Anisotropic chiral Rabi model: which of two sectors lies lower

A doublet (σz = ±1, σ₊ = σ₋† = |↑⟩⟨↓|) couples to untruncated oscillators a and b. In units of a's quantum,
H = a†a + b†b + 2.5σz + 0.6(aσ₊ + a†σ₋) + 0.2(b†σ₊ + bσ₋).
E₁ is the lowest energy among the states that H connects to |0,0,↓⟩ (no quanta in a, none in b), and E₂ the same for |0,1,↓⟩. Enclose E₂ − E₁.

Bounds are rounded outwards (lower ones down, upper ones up), and pivots are rounded down. Gaps come from the printed numbers.

First sector. aσ₊ annihilates |0,0,↓⟩, and b†σ₊ and a†σ₋ alternately generate |0,0,↓⟩, |0,1,↑⟩, |1,1,↓⟩, |1,2,↑⟩, |2,2,↓⟩, …. In this chain d(n) = ⟨n|H|n⟩ and β(n) = ⟨n−1|H|n⟩², counting sites from 0.
|j,j,↓⟩: d(2j) = j + j − 2.5 = 2j − 2.5, β(2j) = 0.36j.
|j,j+1,↑⟩: d(2j+1) = j + (j+1) + 2.5 = 2j + 3.5, β(2j+1) = 0.04(j+1).
Thus d = −2.5, 3.5, −0.5, 5.5, 1.5, 7.5, 3.5, 9.5, … and β = 0, 0.04, 0.36, 0.08, 0.72, 0.12, 1.08, 0.16, ….

Second sector. aσ₊ annihilates |0,1,↓⟩, and b†σ₊ and a†σ₋ alternately generate |0,1,↓⟩, |0,2,↑⟩, |1,2,↓⟩, |1,3,↑⟩, |2,3,↓⟩, ….
|j,j+1,↓⟩: d(2j) = j + (j+1) − 2.5 = 2j − 1.5, β(2j) = 0.36j.
|j,j+2,↑⟩: d(2j+1) = j + (j+2) + 2.5 = 2j + 4.5, β(2j+1) = 0.04(j+2).
Thus d = −1.5, 4.5, 0.5, 6.5, 2.5, 8.5, 4.5, 10.5, … and β = 0, 0.08, 0.36, 0.12, 0.72, 0.16, 1.08, 0.2, ….

In the first sector, ψ = (50, −2, 1) has Σψ² = 2505 and Σdψ² = −6250 + 14 − 0.5 = −6236.5, and the links subtract 2(100√0.04 + 2√0.36) ≥ 42.4, so ⟨H⟩ ≤ (−6236.5 − 42.4)/2505 ≤ −2.506. For any weight q > 0, a link can lower the energy by at most qψ(n)² + (β/q)ψ(n−1)², by a completed square. So H ≥ diag R, with R(n) = d(n) − q(n) − β(n+1)/q(n+1) and q(0) = 0. In the second sector, q(2j) = 1.6j and q(2j+1) = 1.6(j+2) give
R(2j) = 2j − 1.5 − 1.6j − 0.025 = 0.4j − 1.525,
R(2j+1) = 2j + 4.5 − 1.6(j+2) − 0.225 = 0.4j + 1.075.
Beyond site 3, R(n) ≥ R(4) = −0.725 ≥ x = −1.515, so there the pivots of H − x, eliminated inwards by p(n) = d(n) − x − β(n+1)/p(n+1), are at least q(n). From q(4) = 3.2, rounding down:
p(3): 8.015 − 0.72/3.2 → 7.79
p(2): 2.015 − 0.12/7.79 → 1.999
p(1): 6.015 − 0.36/1.999 → 5.834
p(0): 0.015 − 0.08/5.834 → 0.001
All are positive, so E₂ ≥ −1.515 > −2.506 ≥ E₁.

Conversely, for E₂, ψ = (20, −1) has Σψ² = 401 and Σdψ² = −600 + 4.5 = −595.5, and the links subtract 2(20√0.08) ≥ 11.31, so ⟨H⟩ ≤ (−595.5 − 11.31)/401 ≤ −1.513. For E₁, q(2j) = 1.6j and q(2j+1) = 1.6(j+1) give
R(2j) = 2j − 2.5 − 1.6j − 0.025 = 0.4j − 2.525,
R(2j+1) = 2j + 3.5 − 1.6(j+1) − 0.225 = 0.4j + 1.675.
Beyond site 3, R(n) ≥ R(4) = −1.725 ≥ x = −2.508, and from q(4) = 3.2:
p(3): 8.008 − 0.72/3.2 → 7.783
p(2): 2.008 − 0.08/7.783 → 1.997
p(1): 6.008 − 0.36/1.997 → 5.827
p(0): 0.008 − 0.04/5.827 → 0.001
Hence 0.991 ≤ E₂ − E₁ ≤ −1.513 + 2.508 = 0.995.

With more digits, and the two gaps' sum relative to the splitting of about 0.993:
last site kept | E₁ | E₂ | both gaps/splitting | decided | time
1 | [−2.50692, −2.50665] | [−1.51382, −1.51330] | 8.0e-4 | yes | 7 ms
2 | [−2.5068667, −2.5068640] | [−1.5137158, −1.5137105] | 8.1e-6 | yes | 5 ms
3 | [−2.506865118, −2.506865086] | [−1.513713750, −1.513713658] | 1.2e-7 | yes | 8 ms
So 0.99315133 ≤ E₂ − E₁ ≤ 0.99315146 from the last row, against 1 without the coupling. The last row's upper states have ⟨a†a⟩ ≈ 1.06e-4, ⟨b†b⟩ ≈ 0.00128 and ⟨σz⟩ ≈ −0.998, against ⟨a†a⟩ ≈ 2.12e-4, ⟨b†b⟩ ≈ 1.00 and ⟨σz⟩ ≈ −0.995 (uncertified).

With the couplings scaled by λ:
λ | E₂ − E₁
0.25 | [0.999, 1.000]
0.5 | [0.998, 0.999]
0.75 | [0.996, 0.997]
1 | [0.993, 0.994]
1.25 | [0.989, 0.990]
1.5 | [0.984, 0.985]
2 | [0.970, 0.971]